An electron in a layer with a magnetic field: Temple and Lehmann bounds

In effective atomic units, H = −½ d²/dz² + ½(z − 1)² acts in the 1D continuum region 0 < z < 2, with ψ = 0 on both walls. A magnetic field B = 1 lies in the plane of the walls, and the momentum along them centres its parabola at z = 1. Enclose E, the lowest level.

Bounds, including intermediate ones, are rounded outwards (lower ones down, upper ones up). Gaps and percentages come from the printed numbers.

If E < ρ ≤ E₂, the second level, then (H − E)(H − ρ) ≥ 0. That gives Temple's E ≥ ⟨H⟩ − variance/(ρ − ⟨H⟩) whenever ⟨H⟩ < ρ. Since 0.5 − z + ½z² ≥ 0, and the second level without it is at least 4.934, E₂ ≥ 4.934. Rounding down, take ρ = 4.9.

Put z = 2x and write ψ = f(x). On 0 < x < 1,
  Hf = [−f″ + (4 − 16x + 16x²)f]/8.
The measure is dx, and f needs f(0) = 0 and f(1) = 0. The first three basis functions are
  f₁ = x − x²,  Hf₁ = 1/4 + ½x − (5/2)x² + 4x³ − 2x⁴
  f₂ = x² − x³,  Hf₂ = −1/4 + (3/4)x + ½x² − (5/2)x³ + 4x⁴ − 2x⁵
  f₃ = x³ − x⁴,  Hf₃ = −(3/4)x + (3/2)x² + ½x³ − (5/2)x⁴ + 4x⁵ − 2x⁶
i, j | ⟨fᵢ, fⱼ⟩ | ⟨fᵢ, Hfⱼ⟩ | ⟨Hfᵢ, Hfⱼ⟩
1, 1 | 1/30 | 37/840 | 359/5040
1, 2 | 1/60 | 37/1680 | 359/10080
2, 2 | 1/105 | 11/630 | 3737/55440
1, 3 | 1/105 | 67/5040 | 3943/110880
2, 3 | 1/168 | 11/840 | 7471/110880
3, 3 | 1/252 | 31/2772 | 57557/720720

Alone, f₁ has ⟨H⟩ = 37/28 ≈ 1.321 and variance 0.3907. Subtracting 0.3907/3.579 ≈ 0.109 gives E ≥ 1.212.
The 2×2 secular equation 336ε² − 2264ε + 2405 = 0 has roots 1.3215 and 5.4167 (rounded up), so E ≤ 1.3215. Lehmann's vector, which maximizes the Temple bound, is near
  f = f₁ = x − x²,
  Hf = 1/4 + ½x − (5/2)x² + 4x³ − 2x⁴,
with ⟨H⟩ = 37/28 ≈ 1.321 and variance 0.3907. Subtracting 0.3907/3.579 ≈ 0.109 gives E ≥ 1.212.
The 3×3 secular equation 396ε³ − 7797ε² + 37287ε − 36140 = 0 has roots 1.2987, 5.4167 and 12.975 (rounded up), so E ≤ 1.2987. Lehmann's vector is near
  f = 5f₁ + 6f₂ − 6f₃ = 5x + x² − 12x³ + 6x⁴,
  Hf = −1/4 + (23/2)x − (37/2)x² + 2x³ + 29x⁴ − 36x⁵ + 12x⁶,
with ⟨H⟩ = 15831/12188 ≈ 1.29890 and variance 0.006731. Subtracting 0.006731/3.601 ≈ 0.00187 gives E ≥ 1.29703.

More polynomials close the gap, which is given relative to Δ = E₂ − E ≈ 3.78:
functions | Ritz upper | Temple with Ritz's vector | Lehmann lower | gap/Δ | seconds
1 | 1.33 | 1.21 | 1.21 | 0.032 | 0.001
2 | 1.33 | 1.21 | 1.21 | 0.032 | 0.002
3 | 1.2987 | 1.2952 | 1.2970 | 4.5e-4 | 0.003
4 | 1.2987 | 1.2952 | 1.2970 | 4.5e-4 | 0.004
6 | 1.2984602 | 1.2984427 | 1.2984528 | 2.0e-6 | 0.007
8 | 1.298459833 | 1.298459784 | 1.298459815 | 4.8e-9 | 0.01

The lower bound that each floor gives, with three functions (the last is min Hψ/ψ for a polynomial with one node):
floor | ρ | Lehmann
potential's minimum | 4.934 | 1.29708
local energy | 5.07 | 1.29715
At ρ = 4.9, raising the lower bound from 1.2970 to 1.298459815 closes 86% of the 3-function gap.

The lowest level of H + gz is concave in g, with slope ⟨z⟩. Local-energy bounds put it above 1.3084564 at g = 0.01, above 1.2884564 at g = −0.01 and below 1.2984599 at g = 0. The two chords give 0.99965 ≤ ⟨z⟩ ≤ 1.00035.